The fourth heavy-hole miniband of a Ge/SiGe superlattice with seven layers in 17.1 nm

At zero in-plane momentum, a heavy hole's envelope u(z) has H = −(d/dz) p (d/dz) + V, with p = (38.1/m) meV nm² for a relative mass m. These model layers repeat without end:

layer | material | d (nm) | V (meV) | m
1 | Si0.3Ge0.7 | 0.8 | 210 | 0.22
2 | Ge | 4 | 0 | 0.2
3 | Si0.3Ge0.7 | 1.5 | 210 | 0.22
4 | Si0.15Ge0.85 | 3.5 | 100 | 0.21
5 | Si0.3Ge0.7 | 0.8 | 210 | 0.22
6 | Ge | 4 | 0 | 0.2
7 | Si0.15Ge0.85 | 2.5 | 100 | 0.21

Enclose miniband 4 for all Bloch vectors, in meV.

All bounds are rounded outwards (lower ones down, upper ones up). Widths, gaps and percentages come from the printed bounds.

A free (Neumann) cut lets u jump, so it can only lower the levels. A hard (Dirichlet) one forces u = 0, and can only raise them. Neither leaves any dependence on the Bloch vector. Cutting all seven interfaces leaves boxes with levels V + p(jπ/d)², from j = 0 if free and j = 1 if hard. Here p ≈ 173.182, 190.50, 173.182, 181.43, 173.182, 190.50, 181.43 and pπ²/d² ≈ 2670.7, 117.51, 759.66, 146.17, 2670.7, 117.51, 286.50. Rounded outwards, the free levels start 0, 0, 100, 100, 117 and the hard ones 118, 118, 247, 387, 471.

Cutting through the middles of layers 1, 3 and 5 leaves three wells.

between layers | lowest free levels ≥ | lowest hard levels ≤
1 and 3 | 32.8, 148.7 | 72.6, 290.0
3 and 5 | 122.7, 231.4 | 184.3, 436.7
5 and 1 | 32.4, 122.0, 210.1 | 54.3, 188.8, 349.0

Sorted, these put miniband 4 in [122.7, 188.8] and miniband 5 above 148.7, which doesn't separate them.

Each level is certified by a count. A layer's solution with end values u and w gives ⟨H − E⟩ = a(u² + w²) − 2buw, where q = √(|E − V|/p), a = pq cot qd and b = pq/sin qd (hyperbolic if E < V). Adding these forms gives an exact Schur complement, a cyclic matrix in which neighbouring interfaces couple by −b (the last by +b if u is antiperiodic). So the levels below E number Σ ⌊qd/π⌋, over layers with E > V, plus that matrix's negative pivots (Wittrick–Williams).

By Floquet theory the bottom of miniband 4 is the fourth antiperiodic level. At E = 148.8, with p and q unrounded in the later columns:

layer | E − V | q | qd | a | b
1 | −61.2 | 0.5945 | 0.476 | 232.56 | 208.53
2 | 148.8 | 0.8838 | 3.535 | 405.42 | −438.99
3 | −61.2 | 0.5945 | 0.892 | 144.55 | 101.46
4 | 48.8 | 0.5186 | 1.815 | −23.47 | 96.98
5 | −61.2 | 0.5945 | 0.476 | 232.56 | 208.53
6 | 148.8 | 0.8838 | 3.535 | 405.42 | −438.99
7 | 48.8 | 0.5186 | 1.297 | 26.47 | 97.75

From the interface before layer 1, the diagonal is 259.03, 637.98, 549.97, 121.08, 209.09, 637.98, 431.89 and the corner entry 97.75. These rounded entries have pivots 259, 470, 140, 47.6, 11.4, −3185, 3.1, of the same signs as the exact ones, so the count is 2 + 1 = 3 and the bottom is above 148.8.

The top of miniband 4 is the fourth periodic level. At E = 171.6:

layer | E − V | q | qd | a | b
1 | −38.4 | 0.4709 | 0.377 | 226.62 | 211.44
2 | 171.6 | 0.9491 | 3.796 | 235.48 | −296.89
3 | −38.4 | 0.4709 | 0.706 | 134.04 | 106.39
4 | 71.6 | 0.6282 | 2.199 | −82.74 | 140.84
5 | −38.4 | 0.4709 | 0.377 | 226.62 | 211.44
6 | 171.6 | 0.9491 | 3.796 | 235.48 | −296.89
7 | 71.6 | 0.6282 | 1.571 | 0.03 | 113.97

From the interface before layer 1, the diagonal is 226.65, 462.10, 369.52, 51.30, 143.88, 462.10, 235.51 and the corner entry −113.97. These rounded entries have pivots 227, 265, 36.7, −257, 221, 260, −0.96, of the same signs as the exact ones, so the count is 2 + 2 = 4 and the top is below 171.6.

Bisecting on the same count gives the levels for each choice of cut:

cut at | bottom ≥ | top ≤ | excess over the last row's width | time
every interface | 100 | 387 | 1165% | –
every barrier | 122.7 | 188.8 | 191% | 0.99 s
middle of layer 1 only | 148.8 | 173.9 | 11% | 0.2 s on average
middle of layer 2 only | 133.8 | 183.4 | 119% | –
middle of layer 3 only | 148.8 | 173.3 | 8.0% | –
middle of layer 4 only | 141.5 | 183.1 | 83% | –
middle of layer 5 only | 133.5 | 171.6 | 68% | –
middle of layer 6 only | 147.2 | 182.6 | 56% | –
middle of layer 7 only | 144.5 | 183.3 | 71% | –
no cut | 148.85 | 171.54 | – | 0.2 s

With no cut, the bottom is also at most 148.86 and the top at least 171.53, so the width lies in [22.67, 22.69]. Miniband 3 ends in [133.57, 133.58], so the gap below lies in [15.27, 15.29]. Miniband 5 starts in [183.32, 183.33], so the gap above lies in [11.78, 11.80].